Is there a gap in a four-state chain with the moves 01 ↔ 32 and 10 ↔ 23?

Each site of an infinite chain has the states |0⟩, |1⟩, |2⟩, |3⟩, and H = Σhᵢ, where hᵢ acts on 2 consecutive sites as 2P₁ + P₂, with orthogonal projectors on
P₁: |01⟩ − 3|32⟩
P₂: 3|10⟩ + |23⟩
Bound Δ, the infimum of the positive spectrum over all finite defects and domain walls between zero-energy states.

All bounds are rounded outwards (lower ones down, upper ones up). The percentage width comes from the printed bounds, as does the percentage after “at least”, which is rounded down.

The moves conserve the counts N(1) + N(2) and N(1) + N(3). Up to period 3, the repeating patterns on which no term acts are 0, 1, 2, 3, 02, 03, 12, 13, 002, 003, 022, 033, 112, 113, 122 and 133.

Upper bounds. H maps a finite defect in such patterns only to other shapes and positions of it, and any positive level among these is at least Δ. A search of thousands of defects for low levels gave these examples:
- …000 13 111…, …000 323 111…, …000 310 111… and …000 3132 111… form a closed class, which stays in place. On it 10H = [[2,−6,0,0], [−6,19,3,0], [0,3,11,−6], [0,0,−6,18]]. Here there is 1 zero mode, and the next level is (15 − √61)/10 ≤ 0.7190.
- …000 102 000…, …000 232 000…, …000 201 000…, …000 3202 000… and …000 2023 000… form a closed class, which stays in place. On it 10H = [[11,3,0,−6,0], [3,19,−6,0,0], [0,−6,11,0,3], [−6,0,0,18,0], [0,0,3,0,1]]. Here there is 1 zero mode, and the next level is at most 0.6508, a root of 2500x⁴ − 15000x³ + 31150x² − 25950x + 7381.
- …000 10202 000… belongs to a closed class of 7 shapes, which stays in place. Here there is 1 zero mode, and the next level is at most 0.5866.
- …111 0202… reaches more than 1000 shapes. Keeping 3, 10, 40, 200, 1000 of them, always adding the narrowest neighbour (widths up to 3, 10, 40, 200, 1000), and minimizing ⟨H²⟩/⟨H⟩, which ignores zero modes, gives Δ ≤ 0.719, 0.545, 0.5173, 0.515204, 0.515118.

On 3 sites, h₁+h₂ splits the strings on which it acts into connected classes:
001 032 (and 3 more with this spectrum): [[1,−3], [−3,9]]/5, eigenvalues 0, 2
010 023 320 (and 3 more with this spectrum): [[11,3,−6], [3,1,0], [−6,0,18]]/10, characteristic polynomial x(50x² − 150x + 91), eigenvalues 0, (15 − √43)/10, (15 + √43)/10
100 230 (and 3 more with this spectrum): [[9,3], [3,1]]/10, eigenvalues 0, 1

A short certificate, checked exactly, is M = {h₁,h₂} + ΣᵢΣ_P aᵢ(P) g(P) Pᵢ ≥ 0, where h = Σg(P) P:
projector | g | a₁, a₂ | g − Σa
P₁ | 2 | 0.75, 0.75 | 0.5
P₂ | 1 | 0.25, 0.25 | 0.5
The anticommutators have total weight 1 at distance 1, as in H², and farther terms commute and have products ≥ 0. So the translates of M add up to at most H² − 0.5H, and Δ ≥ 0.5. On each class of connected states on which a term acts, M is
001 032 (and 3 more with this spectrum): [[3,−9], [−9,27]]/20, eigenvalues 0, 3/2
010 023 320 (and 3 more with this spectrum): [[147,27,−198], [27,5,−36], [−198,−36,270]]/200, characteristic polynomial x(20000x² − 42200x + 273), eigenvalues 0, 0.00649, 2.10
100 230 (and 3 more with this spectrum): [[9,3], [3,1]]/40, eigenvalues 0, 1/4

Lower bounds. Let εₘ be the least nonzero level of m consecutive terms with open ends. Terms more than 1 apart commute, so their products are ≥ 0, and ‖h‖ ≤ 2. Squaring the block and adding its translates, as Knabe did, then gives Δ ≥ (mεₘ − 2)/(m − 1). Gosset and Mozgunov's weights j(m + 1 − j) on the terms give (35/32)(ε₅ − 2/7) at m = 5. More flexibly, a semidefinite program makes Σᵢⱼhᵢhⱼ/(m − |i − j|) − γΣhᵢ/m + Y⊗1 − 1⊗Y ≥ 0 on the block, where Y acts on the excited states of m − 1 terms, within each class of strings that they connect. Over all translates Y cancels and only distant products are missing, so H² ≥ γH and Δ ≥ γ.
m | largest matrix | εₘ ≥ | in the class of | Knabe | Gosset–Mozgunov | unknowns in Y | γ | seconds
2 | 3 | 0.8442 | 010 | none | none | 2 | 0.515114 | 0.04
3 | 6 | 0.7189 | 0101 | 0.0783 | 0.165 | – | not run | 0.02
4 | 10 | 0.6507 | 01010 | 0.200 | 0.298 | – | not run | 0.07
5 | 20 | 0.6111 | 010101 | 0.263 | 0.355 | – | not run | 0.2

At m = 2, setting Y = 0 costs under 0.1% of γ.

So 0.515114 ≤ Δ ≤ 0.515118, a width of under 0.001% of the upper bound. The level ε₅ exceeds Δ by at least 18%.